Seven strictly correlated electrons in a dome-shaped dot with an exponential core

In the continuous plane, seven electrons have a density ρ that is the sum of a part ∝ exp(−2r), holding 0.5, and a part ∝ (1 − r²/100)³ for r < 10, holding 6.5. Pairs at distance d repel with w = exp(−d/5)/d. V is the least mean repulsion of any plan, a joint distribution of the 7 positions with density ρ.

Bounds on V are rounded outwards (lower ones down, upper ones up), and percentages come from the printed numbers unless stated otherwise.

A first bound uses only ∫r²ρ = 0.5·1.5 + 6.5·20 = 130.75. As Σ_{i<j} d² = 7Σ|r_i|² − |Σr_i|², the mean d² of the 21 pairs is at most (1/3)·130.75 ≈ 43.6, and since w is falling and convex in d², V is at least 21 times w at that d²: V ≥ 0.84.

Upper bounds. The mean number N(r) within r is 1, 2, … at r = 1.54, 2.54, 3.38, 4.19, 5.05, 6.11. Cut ρ into 1400 thin annuli of equal weight, deal them into 200 equally likely configurations, optimize each one's angles and rotate it at random. Placing electrons at N(r) = t, 1 + t, 2 + t, … for 0 < t < 1 gives V ≤ 1.5131, the zigzag t, 2 − t, 2 + t, 4 − t, 4 + t, … gives 1.4852, and annealing the deal gives 1.4798 (8 s).

Lower bounds. Suppose w ≥ g = u(r) + u(r′) + Σ_{l≤L} K_l(r, r′) cos lθ at all radii and mutual angles θ, where each kernel K_l is positive semidefinite. Summed over all pairs and self-pairs, its term is a sum of squared multipole moments, which average at least those of ρ (zero for l > 0). So V ≥ 6∫ρu + ½∬ρρK₀ − ½Σ∫ρK_l(r, r). A semidefinite program finds g in 18 radial splines, and interval arithmetic checks it everywhere, lowering it slightly where needed. Gaps to the best plan are relative to its repulsion:
L | unknowns | V ≥ | gap | time | g at r = r′ = 3.8
0 | 171 | 0.9151 | 38% | 5 s | 0.0288
1 | 342 | 1.3281 | 10% | 7 s | 0.0614 + 0.0453 cos θ
2 | 513 | 1.4489 | 2.1% | 8 s | 0.0842 + 0.0774 cos θ + 0.0219 cos 2θ
3 | 684 | 1.4733 | 0.44% | 9 s | 0.0969 + 0.0961 cos θ + 0.0351 cos 2θ + 0.0082 cos 3θ
4 | 855 | 1.4739 | 0.40% | 11 s | 0.0983 + 0.0984 cos θ + 0.0367 cos 2θ + 0.0093 cos 3θ + 0.0004 cos 4θ
6 | 1197 | 1.4745 | 0.36% | 14 s | 0.0979 + 0.0979 cos θ + 0.0364 cos 2θ + 0.0091 cos 3θ + 0.0003 cos 4θ + 0.0001 cos 5θ + 0.0001 cos 6θ
8 | 1539 | 1.4746 | 0.35% | 21 s | 0.0978 + 0.0975 cos θ + 0.0356 cos 2θ + 0.0092 cos 3θ + 0.0003 cos 4θ + 0.0001 cos 5θ + 0.0001 cos 6θ + 0.0003 cos 7θ
Terms of g under 0.00005 in size are left out.

So 1.4746 ≤ V ≤ 1.4798. What follows is uncertified. In the best plan, multipole fluctuations account for 6% of the unrounded gap (l = 0), 28% (l = 1), 3% (l = 2), 3% (l = 3), 4% (l = 4), 3% (l = 5) and 2% (l = 7). The rest is any other l, w − g on the plan's pairs, and discretization.

The bound's derivative approximates the Kantorovich potential v = δV/δρ; a trap −v would balance the repulsion. The last three columns are averages over the best plan, for an electron at r and for the count within r:
r | N(r) | ρ | v − v(7.6) | outward force | distance to nearest neighbour | count's variance
0.5 | 0.20 | 0.20 | 0.786 | 0.065 | 2.9 | 0.16
1.1 | 0.63 | 0.12 | 0.733 | 0.11 | 2.9 | 0.23
1.8 | 1.24 | 0.084 | 0.643 | 0.14 | 2.9 | 0.18
2.4 | 1.85 | 0.072 | 0.553 | 0.16 | 3.0 | 0.34
3 | 2.53 | 0.063 | 0.459 | 0.16 | 3.3 | 0.31
3.5 | 3.14 | 0.056 | 0.385 | 0.15 | 3.6 | 0.23
4 | 3.76 | 0.049 | 0.316 | 0.13 | 3.7 | 0.30
4.6 | 4.49 | 0.041 | 0.242 | 0.12 | 4.1 | 0.73
5.2 | 5.16 | 0.032 | 0.177 | 0.098 | 4.4 | 0.66
5.8 | 5.74 | 0.024 | 0.122 | 0.084 | 4.7 | 0.19
6.7 | 6.40 | 0.014 | 0.0532 | 0.066 | 5.2 | 0.30
7.6 | 6.79 | 0.0062 | 0 | 0.052 | 5.6 | 0.16

How closely the rounded series for g follow w at r = r′ = 3.8:
θ | w | L = 1 | L = 2 | L = 4 | L = 8
15° | 0.8267 | 0.1052 | 0.1779 | 0.2319 | 0.2294
30° | 0.3430 | 0.1006 | 0.1622 | 0.2017 | 0.1994
45° | 0.1922 | 0.0934 | 0.1389 | 0.1609 | 0.1601
60° | 0.1231 | 0.0841 | 0.1120 | 0.1197 | 0.1197
75° | 0.0857 | 0.0731 | 0.0853 | 0.0856 | 0.0857
90° | 0.0635 | 0.0614 | 0.0623 | 0.0620 | 0.0624
105° | 0.0497 | 0.0497 | 0.0452 | 0.0478 | 0.0486
120° | 0.0407 | 0.0388 | 0.0346 | 0.0399 | 0.0402
150° | 0.0314 | 0.0222 | 0.0281 | 0.0312 | 0.0313
180° | 0.0288 | 0.0161 | 0.0287 | 0.0277 | 0.0267

Each program's dual is a relaxed pair distribution. In any plan 7 + 2⟨Σ_{i<j} cos lθ⟩ is a mean square, but these distributions need to keep it nonnegative only for l ≤ L:
l | L = 1 | L = 2 | L = 4 | L = 8 | plan
1 | 0.7 | 0.2 | 0.04 | 0.1 | 0.1
2 | −29 | 2.4 | 2.1 | 2.0 | 2.3
3 | 23 | −15 | 1.3 | 1.4 | 0.6
4 | 30 | 29 | 1.3 | 1.4 | 4
5 | −14 | 5 | 23 | 22 | 18
6 | −4 | 21 | −1.4 | 5 | 8

Some of the plan's configurations, as radii and angles from the outermost, with their repulsion before rounding:
8.3 at 0°, 4.2 at 112°, 4.2 at 251°, 3.8 at 181°, 2.9 at 43°, 2.9 at 319°, 0.34 at 179°: repulsion 1.51
7.8 at 0°, 4.5 at 143°, 4.4 at 214°, 3.6 at 283°, 3.5 at 75°, 2.2 at 358°, 0.66 at 179°: repulsion 1.50
7.2 at 0°, 4.9 at 145°, 4.9 at 216°, 3.5 at 78°, 3.4 at 283°, 2.0 at 1°, 0.93 at 180°: repulsion 1.48
6.6 at 0°, 5.4 at 153°, 5.3 at 226°, 3.7 at 86°, 3.0 at 289°, 1.7 at 14°, 1.2 at 182°: repulsion 1.47
6.1 at 0°, 5.8 at 158°, 5.5 at 233°, 3.9 at 91°, 2.7 at 292°, 1.6 at 25°, 1.4 at 183°: repulsion 1.47